E⊗e Jahn–Teller model with spin–orbit splitting: second level of a sector

A doublet (σz = ±1, σ₊ = σ₋† = |↑⟩⟨↓|) couples to the two circular components a and b of an untruncated vibration. In units of a's quantum,
H = a†a + b†b + 0.1σz + 0.6(aσ₊ + a†σ₋) + 0.6(b†σ₊ + bσ₋).
Enclose the second-lowest eigenvalue E among the states that H connects to |0,0,↓⟩ (no quanta in a, none in b).

Bounds are rounded outwards (lower ones down, upper ones up). Gaps come from the printed numbers.

aσ₊ annihilates |0,0,↓⟩, and b†σ₊ and a†σ₋ alternately generate |0,0,↓⟩, |0,1,↑⟩, |1,1,↓⟩, |1,2,↑⟩, |2,2,↓⟩, …. In this chain d(n) = ⟨n|H|n⟩ and β(n) = ⟨n−1|H|n⟩², counting sites from 0.
|j,j,↓⟩: d(2j) = j + j − 0.1 = 2j − 0.1, β(2j) = 0.36j.
|j,j+1,↑⟩: d(2j+1) = j + (j+1) + 0.1 = 2j + 1.1, β(2j+1) = 0.36(j+1).
Thus d = −0.1, 1.1, 1.9, 3.1, 3.9, 5.1, 5.9, 7.1, … and β = 0, 0.36, 0.36, 0.72, 0.72, 1.08, 1.08, 1.44, ….

For any weight q > 0, a link can lower the energy by at most qψ(n)² + (β/q)ψ(n−1)², by a completed square. So H ≥ diag R, with R(n) = d(n) − q(n) − β(n+1)/q(n+1) and q(0) = 0. For the tail, q(2j) = 1.25j and q(2j+1) = 0.9(j+1) give
R(2j) = 2j − 0.1 − 1.25j − 0.4 = 0.75j − 0.5,
R(2j+1) = 2j + 1.1 − 0.9(j+1) − 0.288 = 1.1j − 0.088.
Beyond site 5, R(n) ≥ R(6) = 1.75 ≥ x = 0.894, so there the pivots of H − x, eliminated inwards by p(n) = d(n) − x − β(n+1)/p(n+1), are at least q(n). From q(6) = 3.75, rounding down:
p(5): 4.206 − 1.08/3.75 → 3.918
p(4): 3.006 − 1.08/3.918 → 2.73
p(3): 2.206 − 0.72/2.73 → 1.942
p(2): 1.006 − 0.72/1.942 → 0.635
p(1): 0.206 − 0.36/0.635 → −0.361
p(0): −0.994 + 0.36/0.361 → 0.003
With one negative pivot, Sylvester's law of inertia allows at most one level below x, so E ≥ 0.894.

Cutting the chain after site 5 can only raise each level (Ritz). At x = 0.896, rounding up:
p(5): 4.204 → 4.204
p(4): 3.004 − 1.08/4.204 → 2.748
p(3): 2.204 − 0.72/2.748 → 1.942
p(2): 1.004 − 0.72/1.942 → 0.634
p(1): 0.204 − 0.36/0.634 → −0.363
p(0): −0.996 + 0.36/0.363 → −0.004
Two are negative, so E < 0.896.

Likewise, with more digits and enough sites to converge, for levels 1 to 3:
level | uncoupled | lower | upper
1 | −0.1 | −0.3766 | −0.3765
2 | 1.1 | 0.8946 | 0.8947
3 | 1.9 | 1.7981 | 1.7982
Levels 2 and 3 stay at least 0.903 apart.

Levels 1 to 3 have the mean spacing D ≈ 1.09. Each row is a separate certificate, whose pivots keep more digits than the worked ones.
last site kept | lower (pivots) | upper (chain cut there) | gap/D | time
1 | 0.25 (tail) | 1.35 | 1.0 | 3 ms
2 | 0.88 | 1.02 | 0.13 | 3 ms
3 | 0.892 | 0.911 | 0.017 | 3 ms
5 | 0.89462 | 0.89475 | 1.2e-4 | 3 ms
6 | 0.8946450 | 0.8946536 | 7.9e-6 | 3 ms
8 | 0.894648618 | 0.894648629 | 1.0e-8 | 3 ms
(tail): set by the least R further out.

The uncertified eigenvector's largest weights are 41% on |0,1,↑⟩, 37% on |1,1,↓⟩ and 15% on |0,0,↓⟩, with ⟨a†a⟩ ≈ 0.450, ⟨b†b⟩ ≈ 0.929 and ⟨σz⟩ ≈ −0.042.